3 particles with the Riesz repulsion 1/r² in a periodic 3D cell

3 identical classical particles lie in a periodic cell of volume 3, which is a 2 : 2 : 1 box. They and their images interact by v(r) = 1/r², in a uniform neutralizing background. Enclose e₀, the least value of the energy per particle e.

Bounds, including those on the frustration, are rounded outwards (lower ones down, upper ones up). Gaps come from the printed bounds.

The edges are 1.817, 1.817, 0.909, and the wave exp(2πik·x) with indices (n₁ n₂ n₃) has k² = q/3.302, where q = n₁² + n₂² + 4n₃². Take Ewald's split v = s + w with s = ∫ exp(−τr²) dτ over τ > π, and let a hat denote the Fourier transform. Then e = b + ½ Σ s(r) + ½ Σ m ŵ(k). The first sum is over a particle's partners and images, averaged over particles, and the second over k ≠ 0, with m = |Σ exp(2πik·x)|²/9. The constant is b = [−ŝ(0) − w(0)]/2 = −4.7124. Both sums are nonnegative, and a particle's own images give 0.0906, so e₀ ≥ −4.622.

A Bravais lattice fits if its reciprocal basis has integer indices with determinant ±3. The best found are:
basis | q | first three r (partners) | ½ Σ s | ½ Σ m ŵ | e, at most
(1 −1 0) (1 0 1) (2 1 0) | 2, 5, 5 | 0.909 (4), 1.049 (2), 1.388 (4) | 0.2137 | 0.2295 | −4.269
(1 1 0) (0 0 1) (1 −2 0) | 2, 4, 5 | 0.857 (2), 0.909 (2), 1.249 (4) | 0.240 | 0.237 | −4.235
(1 0 0) (0 1 1) (0 2 −1) | 1, 5, 8 | 0.677 (2), 0.857 (2), 0.909 (2) | 0.751 | 0.983 | −2.97
(1 0 0) (0 0 1) (0 3 0) | 1, 4, 9 | 0.606 (2), 0.909 (2), 1.092 (4) | 1.00 | 1.00 | −2.71
None of 304 numerical descents beats the first.

Following Delsarte and Yudin, move a function g(x) = Σ g_k cos(2πk·x)/3 from the first sum to the second. Both stay nonnegative if g lies below s summed over images and g_k ≥ −ŵ(k), and the bound rises by [g₀ − g(0)]/2. Linear programs find g, and Taylor bounds on boxes prove the inequality. Gaps are relative to the 0.443 between b and the upper bound. Unused waves have g_k = 0, so their ½ Σ m ŵ is dropped, which is listed for the best trial on the same scale. The relaxed (dual) optimum can give an unused wave an impossible m ≤ −0.002, and the first with k² < 5.5 is named.
q up to | waves | lower bound | gap | dropped | violated | seconds
1 | 4 | −4.556 | 65% | 52% | m(0 0 1) = −0.33 | 0.2
2 | 8 | −4.419 | 34% | 5.3% | m(0 0 1) = −0.33 | 0.09
4 | 14 | −4.404 | 30% | 5.3% | m(2 2 0) = −0.31 | 0.1
8 | 50 | −4.375 | 24% | under 0.1% | m(2 1 1) = −0.060 | 0.3
12 | 86 | −4.374 | 24% | under 0.1% | – | 0.2
16 | 124 | no gain | – | under 0.1% | – | 0.1
So −4.374 ≤ e₀ ≤ −4.269.

Some waves of the best certificate, with m averaged over those related by symmetry (uncertified; 0 means zero within the solvers' tolerance):
indices | number | q | k | ŵ | ŵ + g_k | m, relaxed | m, trial
(1 0 0) | 4 | 1 | 0.550 | 0.958 | 0.662 | 0 | 0
(1 1 0) | 4 | 2 | 0.778 | 0.206 | 0 | 0.33 | 0.50
(0 0 1) | 2 | 4 | 1.101 | 0.0166 | 0.011 | 0 | 0
(2 0 0) | 4 | 4 | 1.101 | 0.0166 | 0 | 0.50 | 0
(1 0 1) | 8 | 5 | 1.231 | 0.00520 | 0 | 0.38 | 0.50
(2 1 0) | 8 | 5 | 1.231 | 0.00520 | 0 | 0.50 | 0.50
(1 1 1) | 8 | 6 | 1.348 | 0.00170 | 0 | 0.58 | 0.25
(2 0 1) | 8 | 8 | 1.557 | 0.000193 | 0 | 0.35 | 0.50
(2 2 0) | 4 | 8 | 1.557 | 0.000193 | 0.0072 | 0 | 0.50
Over all waves, and from unrounded values, the trial's ½ Σ (ŵ + g_k) m is 11% of the gap, with 7% from (2 2 0), and its pairs' s − g is the rest.

The infinite fcc crystal has e = −4.537. This cell provably frustrates it, by between 0.16 and 0.27 per particle.